A band-filling lower bound for the Hubbard model on the pyrochlore lattice at n = 7/4

Spin-½ electrons move on an infinite three-dimensional lattice with sites A, B, C and D in each cell. Each cell's bonds, with the far end's cell offset in brackets, are A–B, A–C, A–D, B–C, B–D, C–D, B–A(1,0,0), C–A(0,1,0), D–A(0,0,1), B–D(1,0,−1), B–C(1,−1,0), C–D(0,1,−1). Each site has six bonds.

  H = −Σ_bonds t T_ij + Σ_sites U d_i,

with T_ij = Σ_σ (c†_iσ c_jσ + h.c.), n_i = n_i↑ + n_i↓ and d_i = n_i↑ n_i↓. Here t = 1 and U = 3. There are n = 7/4 electrons per site, or 7 per cell, and e is the ground-state energy per site. How well does Pauli's principle for the Hubbard operators bound e?

Bounds are rounded outwards (lower ones down, upper ones up), and a tiny safety margin can shift even round values. Gaps come from the printed numbers.

All sites are equivalent, so a ground state averaged over lattice symmetries and spin rotations has ⟨n_iσ⟩ = 7/8. Split c_σ into ξ_σ = c_σ(1 − n_−σ) and η_σ = c_σ n_−σ. Their mean anticommutators are 1/8 and 7/8, with no cross term. On a site Σ_σ η†η = 2d and ξ†η = 0, so for any μ and λ, H − μN is a quadratic form in (ξ, η). Each level ε of the hopping matrix gives it the block [[ε − μ, ε − λ], [ε − λ, ε − μ + 1.5]]. Since 0 ≤ A†A ≤ {A, A†} for any sum A of these operators, the matching block of occupations lies between 0 and diag(1/8, 7/8). Its least energy f is the sum of the negative eigenvalues of that diagonal matrix times the form's block. They solve E² − τE + D = 0, with τ the product's trace and D its determinant. With both spins,
  e ≥ 1.75μ + 2 avg f(ε),
where avg is the mean over the levels.

At wave vector k the levels solve ε⁴ − (12 + 2 cos k₁ + 2 cos k₂ + 2 cos k₃ + 2 cos(k₁ − k₃) + 2 cos(k₁ − k₂) + 2 cos(k₂ − k₃))ε² + (16 + 8 cos k₁ + 8 cos k₂ + 8 cos k₃ + 8 cos(k₁ − k₃) + 8 cos(k₁ − k₂) + 8 cos(k₂ − k₃))ε − 8 cos k₁ − 8 cos k₂ − 8 cos k₃ − 8 cos(k₁ − k₃) − 8 cos(k₁ − k₂) − 8 cos(k₂ − k₃) = 0. Let w sum the products of t over the walks of j steps from A to each site. By j:
    1: 1 on B(−1,0,0), C(0,−1,0), D(0,0,−1), B, C, D. Σw² = 6.
    2: 6 on A; 2 on 6 sites; 1 on 18 sites. Σw² = 78.
    3: 13 on 6 sites; 12 on A; 4 on 18 sites; 2 on 6 sites; 1 on 42 sites. Σw² = 1512.
    4: 78 on A; 50 on 6 sites; 25 on 12 sites; 24 on 6 sites; 12 on 6 sites; 8 on 12 sites; 7 on 24 sites; 6 on 6 sites; 2 on 24 sites; 1 on 54 sites. Σw² = 35214.
    5: 300 on A; 252 on 6 sites; 126 on 12 sites; 120 on 6 sites; 80 on 6 sites; 56 on 12 sites; 48 on 24 sites; 41 on 6 sites; 20 on 6 sites; 18 on 12 sites; 16 on 6 sites; 10 on 24 sites; 9 on 24 sites; 8 on 6 sites; 4 on 18 sites; 2 on 66 sites; 1 on 42 sites. Σw² = 902496.
    6: 1512 on A; 1176 on 6 sites; 682 on 12 sites; 641 on 6 sites; 460 on 6 sites; 348 on 12 sites; 291 on 24 sites; 242 on 6 sites; 156 on 6 sites; 140 on 12 sites; 120 on 6 sites; 83 on 12 sites; 80 on 12 sites; 72 on 24 sites; 62 on 6 sites; 44 on 18 sites; 25 on 24 sites; 24 on 12 sites; 22 on 6 sites; 21 on 24 sites; 14 on 12 sites; 12 on 24 sites; 10 on 6 sites; 6 on 26 sites; 3 on 48 sites; 2 on 54 sites; 1 on 54 sites. Σw² = 24590208.
The moment M_j = avg ε^j is (−1)^j w at the start, and M_2j = Σw². These and longer walks give M_1 = 0, M_2 = 6, M_3 = −12, M_4 = 78, M_5 = −300, M_6 = 1512, M_7 = −7056 and M_8 = 35214.

A site's |t| add up to 6, so x = ε/6 lies in [−1, 1], and any polynomial p(x) ≤ f there gives a bound. It suffices that p ≤ 0, p ≤ τ and p² − τp + D ≥ 0, which exact root isolation confirms. The mean of x^j is M_j/6^j.
  μ = 6.8, λ = 6: τ = ε − 5.4875, D = −(7/640)ε + 0.004375, p = −0.449x² + 5.85x − 5.502, and 11.9 + 2(−5.502 − 0.449 × 1/6) gives e ≥ 0.7463.
  μ = 3.7, λ = 2.8: τ = ε − 2.3875, D = −(21/640)ε + 21/640, p = −4.359x⁴ − 4.458x³ − 0.242x² + 6.459x − 2.434, and 6.475 + 2(−2.434 − 0.242 × 1/6 − 4.458 × (−1/18) − 4.359 × 13/216) gives e ≥ 1.4969.
  μ = 3.6, λ = 2.5: τ = ε − 2.2875, D = −(49/640)ε + 917/6400, p = −15.633x⁶ − 27.453x⁵ − 11.604x⁴ + 2.534x³ + 1.876x² + 5.969x − 2.362, and 6.3 + 2(−2.362 + 1.876 × 1/6 + 2.534 × (−1/18) − 11.604 × 13/216 − 27.453 × (−25/648) − 15.633 × 7/216) gives e ≥ 1.6280.
For the last, with each entry rounded from its exact value:
ε | τ | D | roots | f | p
−6 | −8.2875 | 0.6027 | −8.2141, −0.0734 | −8.2875 | −8.7730
−4.5 | −6.788 | 0.488 | −6.715, −0.073 | −6.788 | −6.792
−3 | −5.288 | 0.373 | −5.216, −0.072 | −5.288 | −5.306
−1.5 | −3.7875 | 0.2581 | −3.7181, −0.0694 | −3.7875 | −3.7989
0 | −2.2875 | 0.1433 | −2.2230, −0.0645 | −2.2875 | −2.3620
1.5 | −0.788 | 0.028 | −0.750, −0.038 | −0.788 | −0.789
3 | 0.713 | −0.086 | −0.106, 0.818 | −0.106 | −0.419
4.5 | 2.213 | −0.201 | −0.088, 2.300 | −0.088 | −8.730
6 | 3.713 | −0.316 | −0.083, 3.796 | −0.083 | −46.673

Upper bounds come from trial states. Uncorrelated sites, filled at random so as to minimize just the on-site terms, have energy 2.25. A Hartree–Fock state (local spins up to 0.12, a net spin of 0.12 per site) gives e ≤ 1.750669. Separate rods holding 17/24 of the bonds, in matrix-product states of bond dimension 50, give e ≤ 1.757947. A gap is the distance from a lower bound to 1.750669, relative to the energy 2.25 − 1.750669 = 0.499331 gained over the uncorrelated sites.

Higher degrees use longer walks:
highest degree allowed | μ | λ | lower bound | gap | seconds
2 | 6.8 | 6 | 0.746333 | 201% | 0.3
4 | 3.7 | 2.8 | 1.496972 | 51% | 0.3
6 | 3.6 | 2.5 | 1.628037 | 25% | 0.2
8 | 3.65 | 2.37 | 1.679012 | 14% | 0.2
12 | 3.55 | 2.17 | 1.714719 | 7.2% | 0.5
16 | 3.54 | 2.11 | 1.727062 | 4.7% | 0.7
24 | 3.51 | 2.04 | 1.738881 | 2.4% | 1

Bounding the two parts of H separately gives −0.512438 for the free band (at degree 24) and 2.25 for the on-site term, or 1.737562 together, a gap of 2.6%. With λ = μ, so that no multiple of ξ†η = 0 is added to H − μ Σ c†c, degree 24 gives 1.121786 in place of 1.738881.

Anderson's bound instead spreads one cell of H − μN over equivalent terms of an operator h on the sites A001 B001 C001 D001 D010 A011, numbered from 1, and takes its lowest level over all particle numbers. Sites are named by position, so B100 is site B of cell (1,0,0). The best weights, at μ = 5, round to
  h = −6(T_12 + T_14 + T_24)/3 − 6(T_13 + T_23 + T_34)/3 + 4.82(d_1 + d_2 + d_4)/3 + 1.69 d_3 + 5.49(d_5 + d_6)/2 − 10.82(n_1 + n_2 + n_4)/3 − 3.69 n_3 − 5.49(n_5 + n_6)/2.
With 0, 1, 2, … electrons the lowest levels are about 0.00, −9.63, −18.88, −21.62, −24.37, −25.65, −26.90, −28.000, −28.000, −28.000, −28.000, −28.000, −28.000. The proved minimum gives e ≥ [−28.000001 + 5 × 7]/4 ≥ 1.749999.
Below, n varies, and new upper bounds are from mean-field states.
n | separate parts | degree 24 | cluster | upper bound
1 | −2.000340 | −1.476692 | −1.502597 | −1.247325
5/4 | −0.761291 | −0.676127 | −0.696954 | −0.430211
3/2 | 0.486031 | 0.490409 | 0.499999 | 0.501338
7/4 | 1.737562 | 1.738881 | 1.749999 | 1.750669
The cluster beats the degree-24 bound at n = 3/2 and 7/4.

Result: 1.749999 ≤ e ≤ 1.750669, a gap of 0.13%. The lower bound comes from the cluster, as worked above.